Temple's inequality for a three-term power-law potential on the half-line

(a) A particle on the half-line x > 0, with ψ(0) = 0, has H = −d²/dx² + V with V = x²/5 + x/2 − 10/x (ħ²/2m = 1). E₀ is its lowest energy. Enclose E₀ from the mean and variance of H in simple states, with a proved bound on the next level.
(b) As in (a), with V = x²/2 + x/2 − 10/x.
(c) As in (a), with V = x² + x/2 − 10/x.

Bounds are rounded outwards (lower ones down, upper ones up), and energy variances are rounded up. Gaps and percentages come from the rounded numbers as printed.

(a) Writing ψ = xf(x) makes f a radial function in 3 dimensions, with ∇²f = f″ + 2f′/x and weight x².

Let E₁ be the next level. The Coulomb potential V₀ = −10/x has levels eₙ = −25/(n + 1)². Since
  V − V₀ = x²/5 + x/2 ≥ 0
min–max gives E₁ ≥ −25/4.

If E₁ ≥ ρ, then (H − E₀)(H − ρ) ≥ 0, so a state of mean energy η < ρ and variance σ² gives Temple's bounds η − σ²/(ρ − η) ≤ E₀ ≤ η. Take ρ = −25/4.

For f = φ = e^(−5x), (H + 25)f = (x²/5 + x/2)φ. Averaging over the normalized φ², ⟨xⁿ⁺¹⟩/⟨xⁿ⟩ = (n + 3)/10, so ⟨x⟩ = 3/10, ⟨x²⟩ = 3/25, ⟨x³⟩ = 3/50 and ⟨x⁴⟩ = 9/250. Then
  (f, (H + 25)f) = ⟨x²/5 + x/2⟩ = 3/125 + 3/20 = 87/500
  ‖(H + 25)f‖² = ⟨x⁴/25 + x³/5 + x²/4⟩ = 9/6250 + 3/250 + 3/100 = 543/12500
so η = −25 + 87/500 = −12413/500 and σ² = 543/12500 − (87/500)² < 0.0132. Thus E₀ ≥ −12413/500 − 0.0132/(−25/4 + 12413/500) > −24.82672.

So −24.82672 ≤ E₀ ≤ −24.82600, a gap of 0.0029% of the kinetic energy (25.2). Numerically (uncertified) E₀ ≈ −24.826549. On the same scale the lower bound misses it by 0.00068%, and the upper by 0.0022%. Weinstein's η − σ, which is first order in σ, gives only E₀ ≥ −24.94090 for this state.

(b) The Coulomb potential V₀ = −12/x has levels eₙ = −36/(n + 1)². Since
  x(V − V₀ − 5/2) = x³/2 + x²/2 − 5x/2 + 2 = (x − 1)²(x/2 + 3/2) + 1/2 ≥ 0
min–max gives E₁ ≥ −9 + 5/2 = −13/2.

Take ρ = −13/2.

For f = φ = e^(−5x), (H + 25)f = (x²/2 + x/2)φ. Averaging over the normalized φ², ⟨xⁿ⁺¹⟩/⟨xⁿ⟩ = (n + 3)/10, so ⟨x⟩ = 3/10, ⟨x²⟩ = 3/25, ⟨x³⟩ = 3/50 and ⟨x⁴⟩ = 9/250. Then
  (f, (H + 25)f) = ⟨x²/2 + x/2⟩ = 3/50 + 3/20 = 21/100
  ‖(H + 25)f‖² = ⟨x⁴/4 + x³/2 + x²/4⟩ = 9/1000 + 3/100 + 3/100 = 69/1000
so η = −25 + 21/100 = −2479/100 and σ² = 69/1000 − (21/100)² = 249/10000. Thus E₀ ≥ −2479/100 − (249/10000)/(−13/2 + 2479/100) > −24.79137.

So −24.79137 ≤ E₀ ≤ −24.79000, a gap of 0.0054% of the kinetic energy (25.3). Numerically (uncertified) E₀ ≈ −24.791072. On the same scale the lower bound misses it by 0.0012%, and the upper by 0.0042%. Weinstein's η − σ, which is first order in σ, gives only E₀ ≥ −24.94780 for this state.

(c) The Coulomb potential V₀ = −12/x has levels eₙ = −36/(n + 1)². Since
  x(V − V₀ − 3) = x³ + x²/2 − 3x + 2 = (x − 1)²(x + 2) + x²/2 ≥ 0
min–max gives E₁ ≥ −9 + 3 = −6.

Take ρ = −6.

For f = φ = e^(−5x), (H + 25)f = (x² + x/2)φ. Averaging over the normalized φ², ⟨xⁿ⁺¹⟩/⟨xⁿ⟩ = (n + 3)/10, so ⟨x⟩ = 3/10, ⟨x²⟩ = 3/25, ⟨x³⟩ = 3/50 and ⟨x⁴⟩ = 9/250. Then
  (f, (H + 25)f) = ⟨x² + x/2⟩ = 3/25 + 3/20 = 27/100
  ‖(H + 25)f‖² = ⟨x⁴ + x³ + x²/4⟩ = 9/250 + 3/50 + 3/100 = 63/500
so η = −25 + 27/100 = −2473/100 and σ² = 63/500 − (27/100)² = 531/10000. Thus E₀ ≥ −2473/100 − (531/10000)/(−6 + 2473/100) > −24.73284.

So −24.73284 ≤ E₀ ≤ −24.73000, a gap of 0.011% of the kinetic energy (25.4). Numerically (uncertified) E₀ ≈ −24.732319. On the same scale the lower bound misses it by 0.0021%, and the upper by 0.0091%. Weinstein's η − σ, which is first order in σ, gives only E₀ ≥ −24.96044 for this state.